The mixture A₂B₂C₂ in a three-dimensional trap, with Gaussian forces

Two bosons A of mass 2, two bosons B of mass 1 and two bosons C of mass 4 move in ℝ³, each with p²/2m + ½mx² (ħ = ω = 1). A pair at distance r has V = exp(−r²) for AA, V = −exp(−r²) for AB, V = −2 exp(−r²) for AC, V = −exp(−r²) for BB, V = 2 exp(−r²) for BC and V = 2 exp(−r²) for CC. E is the ground-state energy.

Bounds, including those on the pairs' levels, are rounded outwards (lower ones down, upper ones up). The gap and percentages come from the printed numbers.

The total mass is 4 + 2 + 8 = 14. Post's identity makes H − 3/2 a sum of pair terms ½wp² + ½kr² + V, with k = mm′/14 and w = (m + m′)²/(14mm′). Bazley's projection certifies their levels.
pair | number | k | w | √(wk) | first order | level ≥
AA | 1 | 2/7 | 2/7 | 0.2857 | 0.4286 + 0.3536 | 0.6910
AB | 4 | 1/7 | 9/28 | 0.21429 | 0.3214 − 0.2530 | −0.0403
AC | 4 | 4/7 | 9/28 | 0.4286 | 0.6429 − 0.8639 | −0.4428
BB | 1 | 1/14 | 2/7 | 0.14286 | 0.2143 − 0.1925 | −0.1176
BC | 4 | 2/7 | 25/56 | 0.3571 | 0.5357 + 0.5926 | 0.9029
CC | 1 | 8/7 | 2/7 | 0.5714 | 0.8571 + 1.0887 | 1.7325
So E ≥ 1.5 + 0.6910 − 4 × 0.0403 − 4 × 0.4428 − 0.1176 + 4 × 0.9029 + 1.7325 = 5.4851.

The internal kinetic energy of A₂, B₂ and C₂ can be reshared, since any normalized mix of pᵢ − P/N, pⱼ − P′/N′ and two species' relative momentum is conjugate to r, with P and P′ their total momenta. A share s from N bosons of total mass M gives like pairs w = 4s/M, and n unlike pairs √w = Σ√(s(N − 1)²/Mn) + √((M + M′)²/14MM′n). A gives 0.039 (was 2/7) to AA, 0.195 (was 1/7) to AB and 0.766 (was 4/7) to AC; B gives 0.56 (was 2/7) to AB, 0.296 (was 1/7) to BB and 0.144 (was 4/7) to BC; C gives 0.836 (was 2/7) to AC, 0.055 (was 1/7) to BC and 0.109 (was 4/7) to CC (0.99 s to optimize).
pair | w, rounded down | √(wk) | first order | level ≥
AA | 0.039 × 1 ≥ 0.039000 | 0.10556 | 0.1583 + 0.6240 | 0.5211
AB | [√(0.195 × 1/16) + √(0.56 × 1/8) + √(9/112)]² ≥ 0.43355 | 0.24887 | 0.3733 − 0.2202 | 0.0653
AC | [√(0.766 × 1/16) + √(0.836 × 1/32) + √(9/112)]² ≥ 0.44077 | 0.50187 | 0.7528 − 0.7770 | −0.2260
BB | 0.296 × 2 ≥ 0.59200 | 0.205635 | 0.3085 − 0.1309 | 0.1067
BC | [√(0.144 × 1/8) + √(0.055 × 1/32) + √(25/224)]² ≥ 0.25979 | 0.27244 | 0.4087 + 0.7325 | 0.8144
CC | 0.109 × 1/2 ≥ 0.054500 | 0.2496 | 0.3744 + 1.4872 | 1.4763
Now E ≥ 1.5 + 0.5211 + 4 × 0.0653 − 4 × 0.2260 + 0.1067 + 4 × 0.8144 + 1.4763 = 6.2189.

From above take exp(−½Σar²), with a = 0.152 for AA, 0.207 for AB, 1.07 for AC, 0.15 for BB, 0.106 for BC and 0.646 for CC. A pair has ⟨r²⟩ = (3/2)R and ⟨exp(−r²)⟩ = (1 + R)^(−3/2), where R is its resistance in a network of conductances a. Modes within A have stiffness 2 × 0.152 + 2 × 0.207 + 2 × 1.07 = 2.858, within B have stiffness 2 × 0.207 + 2 × 0.15 + 2 × 0.106 = 0.926 and within C have stiffness 2 × 1.07 + 2 × 0.106 + 2 × 0.646 = 3.644. Energies are rounded up.
pair | R | (3/4)a(1/m + 1/m′) | (3/4)kR | ⟨V⟩ | all such pairs
AA | 2/2.858 ≈ 0.6998 | 0.1140 | 0.1500 | 0.4513 | 0.7153
AB | (1/2)/2.858 + (1/2)/0.926 + 1/1.2138 ≈ 1.5388 | 0.2329 | 0.1649 | −0.2472 | 0.6024
AC | (1/2)/2.858 + (1/2)/3.644 + 1/4.5604 ≈ 0.5314 | 0.6019 | 0.2278 | −1.0553 | −0.9024
BB | 2/0.926 ≈ 2.160 | 0.2250 | 0.1158 | −0.1780 | 0.1628
BC | (1/2)/0.926 + (1/2)/3.644 + 1/1.1178 ≈ 1.5718 | 0.0994 | 0.3369 | 0.4850 | 3.6852
CC | 2/3.644 ≈ 0.54885 | 0.2423 | 0.4705 | 1.0376 | 1.7504
With the centre of mass, E ≤ 7.5137.

So 6.2189 ≤ E ≤ 7.5137. The gap 1.2948 is 15% of the trial state's Σ|⟨V⟩| = 8.82, and resharing closed 36% of Post's. Gaussians of the unrounded widths overshoot the reshared levels by totals of 0.1220 for AA, 0.2548 for AB, 0.0822 for AC, 0.0367 for BB, 0.5258 for BC and 0.1063 for CC, leaving 0.1670 for the trial state's extra kinetic energy and rounding. Attraction wins, as E is below the free 9.

Changing only AB gives:
V for AB | A's share to AB | Post | reshared | upper
exp(−r²) | 0.032 | 7.605 | 8.272 | 9.141
−0.5 exp(−r²) | 0.12 | 6.315 | 6.956 | 7.982
−2 exp(−r²) | 0.352 | 3.355 | 4.458 | 6.393